The saturation field of the two-orbital Kanamori model on the triangular lattice

Spin-½ electrons move on an infinite two-dimensional lattice. Each site i also has a second orbital, labelled i′. The bond vectors, in the lattice basis, are (1,0), (0,1), (1,1). Each site has six bonds.

  H = Σ_bonds [−t T_ij − t′ T_i′j′] + Σ_sites [U d_i + U₂ d_i′ + ε′ n_i′ + U′ n_i n_i′ − J_H(2 S_i·S_i′ + (1/2) n_i n_i′ − P_ii′)],

with T_ij = Σ_σ (c†_iσ c_jσ + h.c.), n_i = n_i↑ + n_i↓, d_i = n_i↑ n_i↓, S_i the spin at i and P_ij = c†_i↑ c†_i↓ c_j↓ c_j↑ + h.c. Here t = 1, t′ = 0.2, U = 4, U₂ = 4, ε′ = 2, U′ = 2 and J_H = 1. There are n = 2 electrons per site. A field adds −ω times the total Sᶻ. What is the least ω = ω_c at which the state with all spins up is a ground state?

Bounds are rounded outwards (lower ones down, upper ones up), and Lanczos's values of Δ up; a tiny safety margin can shift even round values. Percentages come from the printed bounds.

A lower bound on ω_c. The polarized state cannot hop, and is an eigenstate of H with energy 3 per site. If one flipped spin changes H by Δ, a dilute gas of them wins for ω < −Δ. Apply 3 S⁻_i + S⁻_i′, summed over the cells R with phase exp(ik·R) at k = (0, π). Lanczos's recursion from this state has the diagonal elements 0.4, 3153/590, ≈4.8173, ≈4.8249, ≈5.3783 and squared couplings 15.104, ≈19.281, ≈16.682, ≈16.279. Numbers marked ≈ are rounded from exact fractions, which the later steps use. Two vectors give Δ ≤ −1.7339, and further ones −2.4997, −2.8386 and −2.9913.
A larger basis has every configuration, up to translation, that H reaches in a few steps from a flip within one site. With 148 of them, the lowest Δ is about −1.599 at k = (0, 0), −2.347 at (0, π/2), −2.971 at (0, π), −1.993 at (π/3, −π/3), −2.670 at (2π/3, −2π/3), −3.685 at (2π/3, 2π/3) and −3.205 at (π, π/2). At k = (2π/3, 2π/3) the proved bounds are:
steps | configurations | ω_c is at least
1 | 28 | 2.4102
2 | 76 | 3.3380
3 | 148 | 3.6849
4 | 244 | 3.8413
6 | 508 | 3.9671
8 | 868 | 4.0117
The flip can also fall apart. A hole at k = (2π/3, 2π/3) changes H by at most −3.9999, and a distant down electron at k = (0, 0) by at most 0.0000, so ω_c ≥ 3.9999, which is no better.

An upper bound. Spread the terms of one cell of H − ωSᶻ − μ Σ (n_i + n_i′) over equivalent places in a cluster operator h. The whole is then a positive sum of symmetric copies of h, so if all spins up is lowest in each, it is an exact ground state. The table has the least ω for which this was proved, with each type of term's total shared equally and with the shares optimized. Sites are named by position, so 10 is the site at (1,0).
row | sites | bonds | equal weights | optimized | excess over 4.0117 | seconds
(a) | 00 01 | 1 | 9.225 | 9.225 | 130% | <0.1
(b) | 00 01 11 | 3 | 5.729 | 5.729 | 43% | 0.5
(c) | 00 01 10 11 | 5 | 6.183 | 5.389 | 34% | 8

Row (a), with sites numbered from 1 as listed, has bonds 12. At ω = 9.23 and μ = 4.596, take
  h = −3 T_12 − 0.6 T_1′2′ + (P_11′ + P_22′)/2 − 2(S_1·S_1′ + S_2·S_2′)/2 + 4(d_1 + d_2)/2 + 4(d_1′ + d_2′)/2 + 1.5(n_1 n_1′ + n_2 n_2′)/2 − 2.596(n_1′ + n_2′)/2 − 4.596(n_1 + n_2)/2 − 9.23(Sᶻ_1 + Sᶻ_2)/2 − 9.23(Sᶻ_1′ + Sᶻ_2′)/2.
All spins up has −15.422. With Sᶻ lower by ½, 1, 3/2, … the lowest levels exceed that by about 0.01, 0.003, 2.24, 4.01, 6.85, 9.23, 13.85, 18.46. So ω_c ≤ 9.23. The table's 9.225 has a separate certificate, not shown, with less rounded coefficients.

Row (b) has bonds 12 13 23. At ω = 5.73 and μ = 2.854, take
  h = −3(T_12 + T_13 + T_23)/3 − 0.6(T_1′2′ + T_1′3′ + T_2′3′)/3 + (P_11′ + P_22′ + P_33′)/3 − 2(S_1·S_1′ + S_2·S_2′ + S_3·S_3′)/3 + 4(d_1 + d_2 + d_3)/3 + 4(d_1′ + d_2′ + d_3′)/3 + 1.5(n_1 n_1′ + n_2 n_2′ + n_3 n_3′)/3 − 0.854(n_1′ + n_2′ + n_3′)/3 − 2.854(n_1 + n_2 + n_3)/3 − 5.73(Sᶻ_1 + Sᶻ_2 + Sᶻ_3)/3 − 5.73(Sᶻ_1′ + Sᶻ_2′ + Sᶻ_3′)/3.
All spins up has −8.438. The levels exceed that by about 0.004, 0.0004, 0.17, 0.85, 1.58, 2.39, 3.49, 4.67, 5.90, 7.64, 9.55, 11.46. So ω_c ≤ 5.73. The table's 5.729 has a separate certificate.

Row (c) has bonds 12 13 14 24 34. At ω = 5.39 and μ = 2.619, take
  h = −2.002(T_12 + T_13 + T_24 + T_34)/4 − 0.998 T_14 − 0.465(T_1′2′ + T_1′3′ + T_2′4′ + T_3′4′)/4 − 0.135 T_1′4′ + 0.5(P_11′ + P_44′)/2 + 0.5(P_22′ + P_33′)/2 − 1.162(S_1·S_1′ + S_4·S_4′)/2 − 0.838(S_2·S_2′ + S_3·S_3′)/2 + 3.077(d_1 + d_4)/2 + 0.923(d_2 + d_3)/2 + 2.277(d_1′ + d_4′)/2 + 1.723(d_2′ + d_3′)/2 + 0.622(n_1 n_1′ + n_4 n_4′)/2 + 0.878(n_2 n_2′ + n_3 n_3′)/2 − 0.281(n_1′ + n_4′)/2 − 0.338(n_2′ + n_3′)/2 − 1.466(n_1 + n_4)/2 − 1.153(n_2 + n_3)/2 − 3.681(Sᶻ_1 + Sᶻ_4)/2 − 1.709(Sᶻ_2 + Sᶻ_3)/2 − 3.136(Sᶻ_1′ + Sᶻ_4′)/2 − 2.254(Sᶻ_2′ + Sᶻ_3′)/2.
All spins up has −7.628. The levels exceed that by about 0.006, 0.00006, 0.07, 0.35, 0.73, 0.93, 1.53, 2.22, 2.79, 3.51, 4.33, 5.27, 6.29, 7.36, 9.40, 10.78. So ω_c ≤ 5.39. The table's 5.389 has a separate certificate.

Row (c) is best, and equal weights reach only 5.729. Result: 4.0117 ≤ ω_c ≤ 5.389. So no larger complex can lie more than 1.3773 per flip below the best of the trial states. The upper bound comes from the separate certificate for row (c).